A one-dimensional cluster A₂B with contact forces

The real line holds two bosons A of mass 9 and one particle B of mass 1. H = Σpᵢ²/2mᵢ + Σgᵢⱼδ(xᵢ − xⱼ) over three pairs (ħ = 1), where g(AA) = −2 and g(AB) = −3. Is A₂B stable, and where is the bottom E of its spectrum?

Decimal bounds, including those on the margin of stability, are rounded outwards (lower ones down, upper ones up). Percentages come from the printed bounds.

A pair of reduced mass μ has the cusp exp(−κ|x|), with κ = −μg: κ(AA) = 2 × 9/2 = 9 and κ(AB) = 3 × 9/10 = 27/10. So A₂ is bound at −½ × 9 × 2 = −9 and AB is bound at −½ × 27/10 × 3 = −81/20.

Hall–Post: the internal kinetic energy is the sum of the pairs' relative ones with weights (mᵢ + mⱼ)/19, and each weight divides that pair's energy. That gives E ≥ −9/(18/19) − 2 × (81/20)/(10/19) = −2489/100 = −24.8900.

Barta: E is at least the least Hψ/ψ of any positive ψ. The product ψ of the three cusps cancels every δ, and decays in each gap at the rate a = Σκ of the pairs spanning it. With vᵢ = −∂ᵢ ln ψ/mᵢ, the two orderings up to reflection have
ordering | a | v | Hψ/ψ = −Σ½mv² | probability
AAB | 117/10, 27/5 | −13/10, 7/10, 27/5 | −1521/200 − 441/200 − 729/50 = −2439/100 | 13/16
ABA | 117/10, 117/10 | −13/10, 0, 13/10 | −1521/200 − 1521/200 = −1521/100 | 3/16
The least value, in AAB, proves E ≥ −2439/100 = −24.3900. The probabilities go as 1/Πa, halved for ABA with no separate mirror image, and averaging gives E ≤ −3627/160 ≤ −22.6687.

The v need not be a gradient. Squaring ∂ᵢ + mᵢvᵢ proves E ≥ −max Σ½mv² whenever the separation speeds of two neighbours, before and after their exchange, add up to at least −2g: 4 for AA and 6 for AB. The optimum rounds to this, with v reversed and negated in mirror images.
ordering | v | Σ½mv²
AAB | −1.28, 0.72, 5.13 | 22.86405
ABA | −1.59, 0, 1.59 | 22.7529
In AAB, for instance, AA has 2 × 2 = 4 and AB has 4.41 + 1.59 = 6 with ABA. Hence E ≥ −22.86405.

For an upper bound, let the rate in a gap depend freely on the two groups that it separates: a = 12.1 for A–AB and 5.2 for B–A₂.
ordering | probability | v | Σ½mv² | contacts Σga
AAB | 0.8231 | −121/90, 23/30, 5.2 | 24.30 | −24.2 − 15.6 = −39.8
ABA | 0.1769 | −121/90, 0, 121/90 | 16.27 | −36.3 − 36.3 = −72.6
The unrounded entries give E ≤ −22.7229, and sums of 3, 8 and 24 such functions, with identical particles told apart and then symmetrized, give −22.7346, −22.7510 and −22.7531 (0.71 s).

Against E ≤ −22.7531, relative gaps are 9.4% for Hall–Post, 7.2% for Barta and 0.41% for the unrounded v, whose bound is −22.8471 (8 ms). Uncertified, the optimum's multipliers (and the trial state) give probability 0.848 (0.830) to AAB and 0.152 (0.170) to ABA, while ⟨δ⟩ is 9.81 (9.93) for AA and 4.35 (4.27) for AB.

Thresholds are −9 for B + A₂ and −81/20 for A + AB. So A₂B is stable, by at least 13.7531 and at most 13.8471, against B + A₂.